A Robin wall in a quartic potential

(a) A particle on x > 0, with ψ′(0) = (1/4)ψ(0), has H = −d²/dx² + V with V = 9x⁴ (ħ²/2m = 1). Enclose its lowest energy E₀.
(b) A particle on x > 0, with ψ′(0) = ψ(0), has H = −d²/dx² + V with V = 9x⁴ (ħ²/2m = 1). Enclose its lowest energy E₀.

Bounds are rounded outwards (lower ones down, upper ones up). Gaps and percentages come from the rounded numbers as printed.

(a) The energy is ∫(ψ′² + Vψ²) + (1/4)ψ(0)². Completing the square with any W gives ∫((ψ′ + Wψ)² + Uψ²), with U = V + W′ − W², plus a boundary term. The boundary term is (W(0) + 1/4)ψ(0)², so W(0) = −1/4 gives E₀ ≥ inf U.

With W = ax − 1/4, inf U is largest near a = 2.42. For W = 5x/2 − 1/4, U = 9x⁴ + 5/2 − (25x²/4 − 5x/4 + 1/16), and
  U − 257/128 = 9x⁴ − 25x²/4 + 5x/4 + 55/128 = (x − 11/20)²(9x² + 99x/10 + 5521/4400) + (729/1100)(x − 11/40)² ≥ 0
so E₀ ≥ 257/128 > 2.00.

With W = −1/4 + ax + bx², inf U is largest near a = 2.40 and b = 0.779. For W = −1/4 + 19x/8 + 7x²/8, U = 9x⁴ + 7x/4 + 19/8 − (49x⁴/64 + 133x³/32 + 333x²/64 − 19x/16 + 1/16), and
  U − 23/10 = (x − 2/3)²(527x²/64 + 1071x/160 + 9/320) + 31x³/240 + 49x²/1440 ≥ 0
so E₀ ≥ 23/10 = 2.3.

Upper bound. In this form of the energy a trial state needs no condition at 0. Take ψ = (1 + 4x)φ with φ = e^(−3x), so that ψ′/φ = 1 − 12x. Averaging over the normalized φ², ⟨xⁿ⁺¹⟩/⟨xⁿ⟩ = (n + 1)/6, so ⟨x⟩ = 1/6, ⟨x²⟩ = 1/18, ⟨x⁴⟩ = 1/54, ⟨x⁵⟩ = 5/324 and ⟨x⁶⟩ = 5/324. Then
  norm = ⟨16x² + 8x + 1⟩ = 8/9 + 4/3 + 1 = 29/9
  kinetic = ⟨144x² − 24x + 1⟩ = 8 − 4 + 1 = 5
  potential = ⟨144x⁶ + 72x⁵ + 9x⁴⟩ = 20/9 + 10/9 + 1/6 = 7/2
Also ψ(0)²/∫φ² = 6, so E₀ ≤ (5 + 7/2 + 3/2)/(29/9) = 90/29 < 3.11.

So 2.30 ≤ E₀ ≤ 3.11, a gap of 31% of the zero-point energy. Numerically (uncertified) E₀ ≈ 2.634. On the same scale the lower bounds 2.00 and 2.30 miss it by 24% and 13%, and the upper by 18%.

(b) The energy is ∫(ψ′² + Vψ²) + ψ(0)². The boundary term is (W(0) + 1)ψ(0)², so W(0) = −1 gives E₀ ≥ inf U.

With W = ax − 1, inf U is largest near a = 3.95. For W = 31x/8 − 1, U = 9x⁴ + 31/8 − (961x²/64 − 31x/4 + 1), and
  U − 23/8 = 9x⁴ − 961x²/64 + 31x/4 = 9x²(x − 2/3)² + 12x(x − 4/5)² + 59x²/320 + 7x/100 ≥ 0
so E₀ ≥ 23/8 > 2.87.

Upper bound. Take ψ = (1 + 5x)φ with φ = e^(−3x), so that ψ′/φ = 2 − 15x. Averaging over the normalized φ², ⟨xⁿ⁺¹⟩/⟨xⁿ⟩ = (n + 1)/6, so ⟨x⟩ = 1/6, ⟨x²⟩ = 1/18, ⟨x⁴⟩ = 1/54, ⟨x⁵⟩ = 5/324 and ⟨x⁶⟩ = 5/324. Then
  norm = ⟨25x² + 10x + 1⟩ = 25/18 + 5/3 + 1 = 73/18
  kinetic = ⟨225x² − 60x + 4⟩ = 25/2 − 10 + 4 = 13/2
  potential = ⟨225x⁶ + 90x⁵ + 9x⁴⟩ = 125/36 + 25/18 + 1/6 = 181/36
Also ψ(0)²/∫φ² = 6, so E₀ ≤ (13/2 + 181/36 + 6)/(73/18) = 631/146 < 4.33.

So 2.87 ≤ E₀ ≤ 4.33, a gap of 40% of the zero-point energy. Numerically (uncertified) E₀ ≈ 3.661. On the same scale the lower bound misses it by 22%, and the upper by 18%.